Blume–Capel model on the oblique lattice, with J₁, J₂, J₃ and D

The infinite oblique lattice consists of the integer points (x, y), with metric R² = 3x² + 2xy + 4y². Each site has a spin S = 0 or ±1, and H = Σ J SᵢSⱼ + Σ D Sᵢ², counting each pair once, with couplings labelled by symmetry class.

class | R² | example | pairs per site
1 | 3 | (0,0) to (1,0) | 1
2 | 4 | (0,0) to (0,1) | 1
3 | 5 | (1,0) to (0,1) | 1

Bound the ground-state energy per site, E₀, for (J₁, J₂, J₃, D) = (4, −4, −3, 5), (3, 2, 2, 3), (−3, −2, 2, 2) and (6, −1, 2, 2).

With spatial averages Q = ⟨S²⟩ and C = ⟨SᵢSⱼ⟩, the energy per site is E = J₁C₁ + J₂C₂ + J₃C₃ + DQ. An inequality that holds in every state of a small cluster can be averaged over all the cluster's symmetry images. That makes it a linear constraint on these moments in any configuration, periodic or not. Below, a, b, c, … are the values on a cluster's sites, in order, and brackets give the classes of their pairs. Each step adds a constraint that the last optimum violates, and minimizes E again. The steps were picked from a wider search, with the final certificate known.

For (4, −4, −3, 5), E = 5Q + 4C₁ − 4C₂ − 3C₃. Term by term, E ≥ −11 at the moments (Q, C₁, C₂, C₃) = (0, −1, 1, 1).
On the pair a (0,0), b (0,1) [in class 2], the integer N = a−b has ⟨N⟩ = 0 and ⟨N²⟩ = 2Q − 2C₂, so N(N−1) ≥ 0 gives L₁ = Q − C₂ ≥ 0. It was −1 at the last optimum; now linear programming gives E ≥ −7 at (0, −1, 0, 1).
On (1,0), (0,1) [in class 3], (b−a)(b−a−1) ≥ 0 gives L₂ = Q − C₃ ≥ 0. It was −1; now E ≥ −6 at (1, −1, 1, 1).
On the triangle a (0,0), b (1,0), c (0,1) [ab in class 1; ac in 2; bc in 3], a² + c² + ab − 2ac − bc ≥ 0 in all 3³ states, so L₃ = 2Q + C₁ − 2C₂ − C₃ ≥ 0. It was −2; now E ≥ −2 at (0, −1, −1/2, 0).
On (0,0), (1,0) [in class 1], a² + b² + 2ab ≥ 0 in all 3² states, so L₄ = Q + C₁ ≥ 0. It was −1, but (1, −1, 0, 1) still reaches −2.
On the sites of L₃, a² + b² + 2ab − ac − bc ≥ 0 in all 3³ states, so L₅ = 2Q + 2C₁ − C₂ − C₃ ≥ 0. It was −1; now E ≥ −2/3 at (1, −1/3, 1/3, 1).
On the sites of L₃, ab − ac − bc ≥ −1 in all 3³ states, so L₆ = 1 + C₁ − C₂ − C₃ ≥ 0. It was −2/3; now E ≥ −2/5 at (3/5, −1/5, 1/5, 3/5).
On the sites of L₃, b² + c² + ab − ac − 2bc ≥ 0 in all 3³ states, so L₇ = 2Q + C₁ − C₂ − 2C₃ ≥ 0. It was −2/5; now E ≥ −1/3 at (2/3, −1/3, 1/3, 1/3).
The certificate is E + 1/3 = (7/6)L₃ + (7/6)L₅ + (1/3)L₆ + (1/6)L₇, in which no term is negative. From above, a search of periodic cells suggests S = −1 where 2x + y ≡ 0, 1 mod 6; S = +1 for 3, 4; otherwise S = 0 (6-site cell). Per cell SᵢSⱼ sums to −2 over 6, 2 over 6 and 2 over 6 pairs, which matches the optimum, so E₀ = −1/3.
Relative to the ordering energy (a uniformly random configuration’s energy minus this one’s), 10/3 + 1/3 = 11/3, the gap went 291%, 182%, 155%, 45%, 45%, 9.1%, 1.8%, 0, and dropping one constraint reopens it to 13% (L₃), 13% (L₅), 4.5% (L₆) or 1.8% (L₇). As C₂ = 1/3 − (2/3)L₃ + (1/3)L₅ − (1/3)L₆ + (1/3)L₇, any configuration within ε of E₀ has 1/3 − ε ≤ C₂ ≤ 1/3 + 2ε.

For (3, 2, 2, 3), E = 3Q + 3C₁ + 2C₂ + 2C₃. With L₁ to L₇, E ≥ −4 at (0, 0, −1, −1).
On the sites of L₃, a² + b² + 2ab + ac + bc ≥ 0 in all 3³ states, so L₈ = 2Q + 2C₁ + C₂ + C₃ ≥ 0. It was −2; now E ≥ −1 at (0, 1, −1, −1).
On the sites of L₃, b² + c² + ab + ac + 2bc ≥ 0 in all 3³ states, so L₉ = 2Q + C₁ + C₂ + 2C₃ ≥ 0. It was −2; now E ≥ −2/3 at (1, −1/3, −1, −1/3).
On the sites of L₃, a² + c² + ab + 2ac + bc ≥ 0 in all 3³ states, so L₁₀ = 2Q + C₁ + 2C₂ + C₃ ≥ 0. It was −2/3; now E ≥ −1/2 at (1, −1/2, −1/2, −1/2).
On the sites of L₃, ab + ac + bc ≥ −1 in all 3³ states, so L₁₁ = 1 + C₁ + C₂ + C₃ ≥ 0. It was −1/2; now E ≥ −1/3 at (2/3, −1/3, −1/3, −1/3).
The certificate is E + 1/3 = (7/6)L₈ + (1/6)L₉ + (1/6)L₁₀ + (1/3)L₁₁. Take S = −1 where x − y ≡ 0 mod 3; S = +1 for 1; otherwise S = 0 (3-site cell). Per cell SᵢSⱼ sums to −1 over 3, −1 over 3 and −1 over 3 pairs, which matches the optimum, so E₀ = −1/3.
Relative to the ordering energy, 2 + 1/3 = 7/3, the gap went 157%, 29%, 14%, 7.1%, 0, and dropping one constraint reopens it to 20% (L₈), 7.1% (L₉), 7.1% (L₁₀) or 7.1% (L₁₁). For general couplings the multipliers are (4J₁ − 2J₂ − 2J₃ + D)/6 on L₈, (4J₃ + D − 2J₁ − 2J₂)/6 on L₉, (4J₂ + D − 2J₁ − 2J₃)/6 on L₁₀ and (J₁ + J₂ + J₃ − 2D)/3 on L₁₁. Varying J₃ alone, the proof holds for 7/4 ≤ J₃ ≤ 5/2. Below 7/4 the structure is beaten by S = −1 where x + y ≡ 0 mod 2; otherwise S = +1 (2-site cell), with moments (1, −1, −1, 1). Above 5/2 it is beaten by S = −1 where x ≡ 0 mod 2; otherwise S = +1 (2-site cell), with moments (1, −1, 1, −1).

For (−3, −2, 2, 2), E = 2Q − 3C₁ − 2C₂ + 2C₃. With L₁ to L₁₁, E ≥ −5 at (1/3, 1, 1/3, −1).
On the sites of L₂, a² + b² + 2ab ≥ 0 in all 3² states, so L₁₂ = Q + C₃ ≥ 0. It was −2/3, but (1, 1, 1, −1) still reaches −5.
On the sites of L₃, (2a−b−c)(2a−b−c−1) ≥ 0 gives L₁₃ = 3Q − 2C₁ − 2C₂ + C₃ ≥ 0. It was −2; now E ≥ −3 at (1, 1, 0, −1).
On the sites of L₃, (3a−2b−c)(3a−2b−c−1) ≥ 0 gives L₁₄ = 7Q − 6C₁ − 3C₂ + 2C₃ ≥ 0. It was −1; now E ≥ −8/3 at (1, 2/3, 1/3, −1).
On the sites of L₃, −ab − ac + bc ≥ −1 in all 3³ states, so L₁₅ = 1 − C₁ − C₂ + C₃ ≥ 0. It was −1; now E ≥ −3/2 at (3/4, 1, −3/4, −3/4).
On the sites of L₃, a² + b² − 2ab − ac + bc ≥ 0 in all 3³ states, so L₁₆ = 2Q − 2C₁ − C₂ + C₃ ≥ 0. It was −1/2; now E ≥ −1 at (1/2, 0, 1/2, −1/2).
The certificate is E + 1 = L₁₅ + L₁₆. Take S = +1 everywhere. Per cell SᵢSⱼ sums to 1 over 1, 1 over 1 and 1 over 1 pairs, and the moments are (1, 1, 1, 1), so E₀ = −1.
Relative to the ordering energy, 4/3 + 1 = 7/3, the gap went 171%, 171%, 86%, 71%, 21%, 0, and dropping one constraint reopens it to 43% (L₁₅) or 21% (L₁₆).

For (6, −1, 2, 2), E = 2Q + 6C₁ − C₂ + 2C₃. With L₁ to L₁₆, E ≥ −7 at (1, −1, 1, −1).
The certificate is E + 7 = L₁ + L₄ + 5(1 + C₁) + 2(1 + C₃). Take S = −1 where x ≡ 0 mod 2; otherwise S = +1 (2-site cell). Per cell SᵢSⱼ sums to −2 over 2, 2 over 2 and −2 over 2 pairs, which matches the optimum, so E₀ = −7.
For general couplings the multipliers are −J₂ on L₁, J₂ + D on L₄, J₁ − J₂ − D on (1 + C₁) and J₃ on (1 + C₃). Varying J₃ alone, the proof holds for J₃ ≥ 0.

The searches whose results were kept took 0.1 s.